A donor in a parabolic well

The confinement has ω_z = 0.1. In effective atomic units and without spin, H = ½p² + 0.005z² − 1/r. Enclose E, the lowest level with L_z = m = 2 and odd parity under z → −z, in the 3D continuum.

Bounds, including intermediate ones, are rounded outwards (lower ones down, upper ones up). Gaps and percentages come from the printed numbers.

Expanded, H = H₀ − 1/r with H₀ = ½p² + 0.005z². Its spectrum in the sector starts at E₀ = 1.5·0.1 = 0.15.

Dropping the harmonic terms leaves the Coulomb level n = 4, so E ≥ −1/32. Giving 0.265p² to the attraction puts its level n = 4 at −0.03125/0.53. Then H₀ − 0.265p² starts at 0.15·√0.47 ≥ 0.10283. Together, E ≥ 0.04386. From above, the trial function r³ e^(−λr) with nℓ = 4f has ⟨H⟩ = 0.5λ² − 0.25λ + 0.0375/λ², and λ = 0.6 gives E ≤ 0.13417.

To prove E ≥ ε, show that H − ε has no negative eigenvalue. For a share t of the kinetic energy, write H − ε = [t(p² + λ²)/2 − 1/r] + W. The bracket is diagonal in the Sturmians, which are Coulomb functions with the common exponent λ and ⟨1/r⟩ = 1. Its entries are tλn − 1, with n = radial nodes + ℓ + 1, so only the first few are negative. If W ≥ 0, then W ≥ WP(PWP)⁻¹PW for any projector P (Aronszajn), and with P on a few Sturmians that leaves a finite matrix. For one function φ, with w = ⟨s, Wφ⟩ on each Sturmian s, the determinant changes sign, so that one negative eigenvalue is lifted, if ⟨φ, Wφ⟩ + Σw²/(tλn − 1) < 0. Sturmians left out of a table have w = 0.

Take t = 0.36, λ = 0.6 and ε = 0.055. Then H₀ − 0.18p² starts at 0.15·√0.64 ≥ 0.12000. That is at least ε + tλ²/2 = 0.1198, so W ≥ 0. For the single Sturmian φ with nℓ = 4f,
  Wφ = [1.536/r − 0.235 + 0.005z²]φ.
The table has each operator's element between s and φ at λ = 1. By scaling, w is their sum with the weights −0.235/0.6 ≈ −0.39167 and 0.005/0.6³ ≈ 0.023148, plus 1.536 for s = φ.
s (nℓ) | overlap | z² | w | tλn − 1 | w²/(tλn − 1)
4f | 4 | 30 | 0.6638 | −0.136 | −3.240
5f | −√2 | −45√2/2 | −0.1827 | 0.08 | 0.4172
6f | 0 | 15 | 0.3472 | 0.296 | 0.4073
6h | 0 | 12√5 | 0.6211 | 0.296 | 1.303
7f | 0 | −√30/2 | −0.06339 | 0.512 | 0.007848
7h | 0 | −2√15 | −0.1793 | 0.512 | 0.06279
The last column and ⟨φ, Wφ⟩ = 0.6638 add up to −0.38 < 0. That lifts the bracket's only negative entry, so E ≥ 0.055.

Now P takes all Sturmians with n ≤ N. The upper bound is Rayleigh–Ritz's in the same shells, with its own λ, and both are checked in interval arithmetic.
N | functions | λ | t | lower | upper | gap/binding | seconds, given λ
4 | 1 | 0.65 | 0.31 | 0.059 | 0.135 | 1.2 | 0.007
5 | 2 | 0.5 | 0.41 | 0.063 | 0.129 | 1.1 | 0.008
6 | 4 | 0.65 | 0.27 | 0.071 | 0.103 | 0.52 | 0.008
8 | 9 | 0.65 | 0.245 | 0.078 | 0.0937 | 0.26 | 0.01
10 | 16 | 0.8 | 0.164 | 0.0842 | 0.0908 | 0.11 | 0.01
13 | 30 | 0.8 | 0.157 | 0.0870 | 0.08941 | 0.039 | 0.01
17 | 56 | 0.8 | 0.154 | 0.08857 | 0.088877 | 0.0050 | 0.02
23 | 110 | 0.8 | 0.15 | 0.088781 | 0.0888014 | 3.3e-4 | 0.02
31 | 210 | 1 | 0.106 | 0.08879766 | 0.088798033 | 6.1e-6 | 0.1
43 | 420 | 1 | 0.1 | 0.0887979788 | 0.0887979805 | 2.8e-8 | 0.2
The binding energy obeys 0.0612020195 ≤ E₀ − E ≤ 0.0612020212, and relative gaps use its lower end. The earlier lower bounds fall short of the best upper one by 196% (free atom), 73% (shared kinetic energy) and 55% (one-function projection). For a host like ZnO (mass 0.27, permittivity 8) the energy unit is 115 meV, so this level lies about 7.04 meV below E₀.

Keeping only the lowest angular momenta, at N = 23 and the same λ, with t searched afresh:
max ℓ | its weight in ψ at N = 43 (uncertified) | lower | upper
3 | 0.6694 | 0.056 | 0.127
5 | 0.2344 | 0.072 | 0.101
7 | 0.0690 | 0.0804 | 0.0931
9 | 0.0195 | 0.0847 | 0.0904
11 | 0.0055 | 0.0872 | 0.08939

The best Ritz function's moments (uncertified), with the first trial's in brackets, are ⟨1/r⟩ ≈ 0.105 (0.150), ⟨x² + y²⟩ ≈ 113 (41.7) and ⟨z²⟩ ≈ 14.1 (20.8).

Other levels, bounded the same way:
sector | level | lower | upper | level − E ≥ | ≤
m = 0, even in z | 1 | −0.495154 | −0.495153 | −0.583952 | −0.583950
m = 0, odd in z | 1 | −0.067348 | −0.067347 | −0.156146 | −0.156144
m = 1, even in z | 1 | −0.104289 | −0.104287 | −0.193087 | −0.193084

The sector's lowest level of H + gz² is concave in g, and its slope is the mean ⟨z²⟩. So the chords between lower bounds at ±g and E ≤ 0.0887979805 enclose that mean.
g | lower at g | lower at −g | mean ≥ | ≤
0.002 | 0.1148542770 | 0.0572224702 | 13.0 | 15.8
0.0001 | 0.0902055011 | 0.0873773083 | 14.07 | 14.21
0.00002 | 0.0890805231 | 0.0885149086 | 14.127 | 14.154